Quenched free energy of a disordered antiferromagnetic Ising chain in a field

Ising spins ± sit on an infinite chain. A step adds a spin, with weight x if it differs from the last one, times u if it is +. Steps are independently of type A with (x, u) = (4, 2), B with (x, u) = (1, 1) or C with (x, u) = (6, 6), equally likely. Bound γ = lim ⟨ln Z⟩/N = −βf per step.

Bounds are rounded outwards (lower ones down, upper ones up), and the gaps between them come from the printed numbers.

The state is the last spin, + or −. From the old state (row) to the new (column), the transfer matrices are A = [2 4; 8 1], B = [1 1; 1 1] and C = [6 6; 36 1].

By Jensen, averaging Z itself bounds γ from above: (1/3)A + (1/3)B + (1/3)C = [9 11; 45 3]/3 has the characteristic polynomial λ² − 4λ − 52 and top eigenvalue 2 + 2√14 ≈ 9.4833, so γ ≤ 2.2496. Multiplying each type's matrix by some c > 0 only adds ⟨ln c⟩ to γ, but can improve this annealed bound (Morita). Annealing shifts the types' frequencies to 0.265, 0.079 and 0.656, and c = (3, 9, 1) counters that. It gives [21 27; 69 13]/3, with eigenvalue (17 + √1879)/3 ≈ 20.1158, and subtracting (1/3) ln 3 + (1/3) ln 9 leaves γ ≤ 1.9029. Such weights on runs of 2 and 3 steps give 1.89984 and 1.899527. From below, ln Z is convex in the entries' logarithms, so each entry may be replaced by its geometric mean: [2.2894 2.8845; 6.6039 1] has eigenvalue 6.0566, and γ ≥ 1.8011.

End the product of matrices with the column e = (3, 4), which doesn't change γ. A step M after the k steps W multiplies Z by a weighted mean of the ratios of WMe's components to We's, whatever came earlier. So the mean logarithms of the least and greatest ratio bound γ.
k = 0: Ae = (22, 28): 7 to 22/3; Be = (7, 7): 7/4 to 7/3; Ce = (42, 112): 14 to 28. So (1/3) ln 7 + (1/3) ln(7/4) + (1/3) ln 14 ≤ γ ≤ (1/3) ln(22/3) + (1/3) ln(7/3) + (1/3) ln 28, or 1.714 ≤ γ ≤ 2.058.
k = 1: AAe = (156, 204): 78/11 to 51/7; ABe = (42, 63): 21/11 to 9/4; ACe = (532, 448): 16 to 266/11; BAe = (50, 50): 50/7; BBe = (14, 14): 2; BCe = (154, 154): 22; CAe = (300, 820): 50/7 to 205/28; CBe = (84, 259): 2 to 37/16; CCe = (924, 1624): 29/2 to 22. So 1.829 ≤ γ ≤ 1.962.
k = 2: AAAe = (1128, 1452): 121/17 to 94/13; AABe = (336, 399): 133/68 to 28/13; AACe = (2856, 4704): 238/13 to 392/17; ABAe = (300, 450): 50/7; ABBe = (84, 126): 2; ABCe = (924, 1386): 22; ACAe = (3880, 3220): 115/16 to 970/133; ACBe = (1204, 931): 133/64 to 43/19; ACCe = (8344, 9016): 298/19 to 161/8; BAAe = (360, 360): 36/5; BABe = (105, 105): 21/10; BACe = (980, 980): 98/5; BBAe = (100, 100): 50/7; BBBe = (28, 28): 2; BBCe = (308, 308): 22; BCAe = (1120, 1120): 80/11; BCBe = (343, 343): 49/22; BCCe = (2548, 2548): 182/11; CAAe = (2160, 5820): 291/41 to 36/5; CABe = (630, 1575): 315/164 to 21/10; CACe = (5880, 19600): 98/5 to 980/41; CBAe = (600, 1850): 50/7; CBBe = (168, 518): 2; CBCe = (1848, 5698): 22; CCAe = (6720, 11620): 415/58 to 80/11; CCBe = (2058, 3283): 469/232 to 49/22; CCCe = (15288, 34888): 182/11 to 623/29. So 1.873 ≤ γ ≤ 1.925.

Gaps are relative to the plain annealed bound's excess over the last row's midpoint, 0.350.
k | sequences | γ ≥ | γ ≤ | gap | time
2 | 27 | 1.873 | 1.925 | 15% | <0.01 s
3 | 81 | 1.889 | 1.909 | 5.7% | <0.01 s
4 | 243 | 1.8958 | 1.9032 | 2.1% | <0.01 s
5 | 729 | 1.8980 | 1.9009 | 0.83% | <0.01 s
6 | 2,187 | 1.8989 | 1.9000 | 0.31% | <0.01 s
7 | 6,561 | 1.89923 | 1.89964 | 0.12% | 0.02 s
8 | 19,683 | 1.89936 | 1.89952 | 0.046% | 0.07 s
10 | 177,147 | 1.899427 | 1.899451 | 0.0069% | 0.7 s

The periodic chain ABC = [252 42; 378 63] grows at 1.9175 per step, above γ. Long pure stretches, with eigenvalues (3 + √129)/2, 2 and (7 + √889)/2, give 1.8590, below γ.